Local energies for Rydberg atoms with blockade on a graph of seven sites and nine bonds

The bonds ⟨ij⟩ are 1–2, 1–3, 2–4, 2–5, 2–6, 3–4, 3–6, 3–7, 5–7. Each atom is 0 or 1 (excited, at energy δ), and bonded atoms are never both excited. Each allowed flip has amplitude −g. Enclose the lowest eigenvalue E₀ for
  (a) g = 2; δ = 1
  (b) g = 1; δ = 2
  (c) g = 3; δ = 1

Bounds are rounded outwards (lower ones down, upper ones up). Percentages come from the rounded numbers as printed.

(a) No off-diagonal element is positive, so by Perron–Frobenius some ground state is nonnegative and has every symmetry. Up to the site permutations (1 4 6), (1 4) and (2 3)(5 7), the amplitudes (with their weights) are ψ₁ on 0000000 (1), ψ₂ on 1000000 (3), ψ₃ on 0100000 (2), ψ₄ on 0000100 (2), ψ₅ on 1001000 (3), ψ₆ on 1000100 (6), ψ₇ on 0110000 (1), ψ₈ on 0100001 (2), ψ₉ on 1001100 (6), ψ₁₀ on 1001010 (1), ψ₁₁ on 1001110 (2). The weight w counts the configurations that share an amplitude. H is symmetric for the squared norm Σ wψ², and ⟨H⟩ = Σ wψ(Hψ)/Σ wψ². On the amplitudes, H acts as
  (Hψ)₁ = −6ψ₂ − 4ψ₃ − 4ψ₄
  (Hψ)₂ = −2ψ₁ + ψ₂ − 4ψ₅ − 4ψ₆
  (Hψ)₃ = −2ψ₁ + ψ₃ − 2ψ₇ − 2ψ₈
  (Hψ)₄ = −2ψ₁ + ψ₄ − 6ψ₆ − 2ψ₈
  (Hψ)₅ = −4ψ₂ + 2ψ₅ − 4ψ₉ − 2ψ₁₀
  (Hψ)₆ = −2ψ₂ − 2ψ₄ + 2ψ₆ − 4ψ₉
  (Hψ)₇ = −4ψ₃ + 2ψ₇
  (Hψ)₈ = −2ψ₃ − 2ψ₄ + 2ψ₈
  (Hψ)₉ = −2ψ₅ − 4ψ₆ + 3ψ₉ − 2ψ₁₁
  (Hψ)₁₀ = −6ψ₅ + 3ψ₁₀ − 4ψ₁₁
  (Hψ)₁₁ = −6ψ₉ − 2ψ₁₀ + 4ψ₁₁
The row sums are −14, −9, −5, −9, −8, −6, −2, −2, −5, −7, −4, so E₀ ≥ −14 (Gershgorin).

For any positive ψ, the lowest level is a weighted average of the entry-by-entry ratios Hψ/ψ, as the overlap of ψ with that nonnegative ground state shows. So the least ratio is a lower bound (Barta), while ⟨H⟩ is an upper bound. ψ = (6, 4, 2, 4, 3, 3, 1, 2, 2, 3, 2) gives Hψ = (−48, −32, −16, −30, −24, −18, −6, −8, −16, −17, −10), with ratios of about −8, −8, −8, −7.5, −8, −6, −6, −4, −8, −5.67, −5. The least gives E₀ ≥ −8, and ⟨H⟩ = (−288 − 384 − 64 − 240 − 216 − 324 − 6 − 32 − 192 − 51 − 40)/(36 + 48 + 8 + 32 + 27 + 54 + 1 + 8 + 24 + 9 + 8) = −1837/255 ≤ −7.2039.

ψ = (11, 7, 4, 6, 5, 4, 2, 3, 3, 4, 3) gives Hψ = (−82, −51, −28, −46, −38, −30, −12, −14, −23, −30, −14), with ratios of about −7.45, −7.29, −7, −7.67, −7.6, −7.5, −6, −4.67, −7.67, −7.5, −4.67. The least gives E₀ ≥ −23/3 ≥ −7.6667, and ⟨H⟩ = (−902 − 1071 − 224 − 552 − 570 − 720 − 24 − 84 − 414 − 120 − 84)/(121 + 147 + 32 + 72 + 75 + 96 + 4 + 18 + 54 + 16 + 18) = −4765/653 ≤ −7.2970.

Hence −7.6667 ≤ E₀ ≤ −7.2970, a gap of 5.1% of the trial energy's depth below the best unsymmetrized configuration (at 0). Numerically (uncertified) E₀ ≈ −7.3444, so the lower bound has 87% of the slack.

(b) Now
  (Hψ)₁ = −3ψ₂ − 2ψ₃ − 2ψ₄
  (Hψ)₂ = −ψ₁ + 2ψ₂ − 2ψ₅ − 2ψ₆
  (Hψ)₃ = −ψ₁ + 2ψ₃ − ψ₇ − ψ₈
  (Hψ)₄ = −ψ₁ + 2ψ₄ − 3ψ₆ − ψ₈
  (Hψ)₅ = −2ψ₂ + 4ψ₅ − 2ψ₉ − ψ₁₀
  (Hψ)₆ = −ψ₂ − ψ₄ + 4ψ₆ − 2ψ₉
  (Hψ)₇ = −2ψ₃ + 4ψ₇
  (Hψ)₈ = −ψ₃ − ψ₄ + 4ψ₈
  (Hψ)₉ = −ψ₅ − 2ψ₆ + 6ψ₉ − ψ₁₁
  (Hψ)₁₀ = −3ψ₅ + 6ψ₁₀ − 2ψ₁₁
  (Hψ)₁₁ = −3ψ₉ − ψ₁₀ + 8ψ₁₁
The row sums are −7, −3, −1, −3, −1, 0, 2, 2, 2, 1, 4, so E₀ ≥ −7.

ψ = (5, 2, 2, 2, 1, 1, 1, 1, 1, 1, 1) gives Hψ = (−14, −5, −3, −5, −3, −2, 0, 0, 2, 1, 4), with ratios −2.8, −2.5, −1.5, −2.5, −3, −2, 0, 0, 2, 1, 4. The least gives E₀ ≥ −3, and ⟨H⟩ = (−70 − 30 − 12 − 20 − 9 − 12 + 12 + 1 + 8)/(25 + 12 + 8 + 8 + 3 + 6 + 1 + 2 + 6 + 1 + 2) = −66/37 ≤ −1.7837.

ψ = (14, 5, 4, 5, 2, 2, 2, 2, 1, 1, 1) gives Hψ = (−33, −12, −10, −12, −5, −4, 0, −1, −1, −2, 4), with ratios of about −2.36, −2.4, −2.5, −2.4, −2.5, −2, 0, −0.5, −1, −2, 4. The least gives E₀ ≥ −5/2 = −2.5, and ⟨H⟩ = (−462 − 180 − 80 − 120 − 30 − 48 − 4 − 6 − 2 + 8)/(196 + 75 + 32 + 50 + 12 + 24 + 4 + 8 + 6 + 1 + 2) = −462/205 ≤ −2.2536.

Hence −2.5 ≤ E₀ ≤ −2.2536, a gap of 11% of the trial energy's depth below the best unsymmetrized configuration (at 0). Numerically E₀ ≈ −2.3024, so the lower bound has 80% of the slack.

(c) Now
  (Hψ)₁ = −9ψ₂ − 6ψ₃ − 6ψ₄
  (Hψ)₂ = −3ψ₁ + ψ₂ − 6ψ₅ − 6ψ₆
  (Hψ)₃ = −3ψ₁ + ψ₃ − 3ψ₇ − 3ψ₈
  (Hψ)₄ = −3ψ₁ + ψ₄ − 9ψ₆ − 3ψ₈
  (Hψ)₅ = −6ψ₂ + 2ψ₅ − 6ψ₉ − 3ψ₁₀
  (Hψ)₆ = −3ψ₂ − 3ψ₄ + 2ψ₆ − 6ψ₉
  (Hψ)₇ = −6ψ₃ + 2ψ₇
  (Hψ)₈ = −3ψ₃ − 3ψ₄ + 2ψ₈
  (Hψ)₉ = −3ψ₅ − 6ψ₆ + 3ψ₉ − 3ψ₁₁
  (Hψ)₁₀ = −9ψ₅ + 3ψ₁₀ − 6ψ₁₁
  (Hψ)₁₁ = −9ψ₉ − 3ψ₁₀ + 4ψ₁₁
The row sums are −21, −14, −8, −14, −13, −10, −4, −4, −9, −12, −8, so E₀ ≥ −21.

ψ = (6, 4, 2, 4, 3, 3, 1, 2, 2, 3, 2) gives Hψ = (−72, −50, −25, −47, −39, −30, −10, −14, −27, −30, −19), with ratios −12, −12.5, −12.5, −11.75, −13, −10, −10, −7, −13.5, −10, −9.5. The least gives E₀ ≥ −27/2 = −13.5, and ⟨H⟩ = (−432 − 600 − 100 − 376 − 351 − 540 − 10 − 56 − 324 − 90 − 76)/(36 + 48 + 8 + 32 + 27 + 54 + 1 + 8 + 24 + 9 + 8) = −197/17 ≤ −11.5882.

ψ = (20, 14, 7, 12, 11, 9, 3, 5, 7, 9, 6) gives Hψ = (−240, −166, −77, −144, −131, −102, −36, −47, −84, −108, −66), with ratios of about −12, −11.86, −11, −12, −11.91, −11.33, −12, −9.4, −12, −12, −11. The least gives E₀ ≥ −12, and ⟨H⟩ = (−4800 − 6972 − 1078 − 3456 − 4323 − 5508 − 108 − 470 − 3528 − 972 − 792)/(400 + 588 + 98 + 288 + 363 + 486 + 9 + 50 + 294 + 81 + 72) ≤ −11.7284.

Hence −12 ≤ E₀ ≤ −11.7284, a gap of 2.3% of the trial energy's depth below the best unsymmetrized configuration (at 0). Numerically E₀ ≈ −11.7437, so the lower bound has 94% of the slack.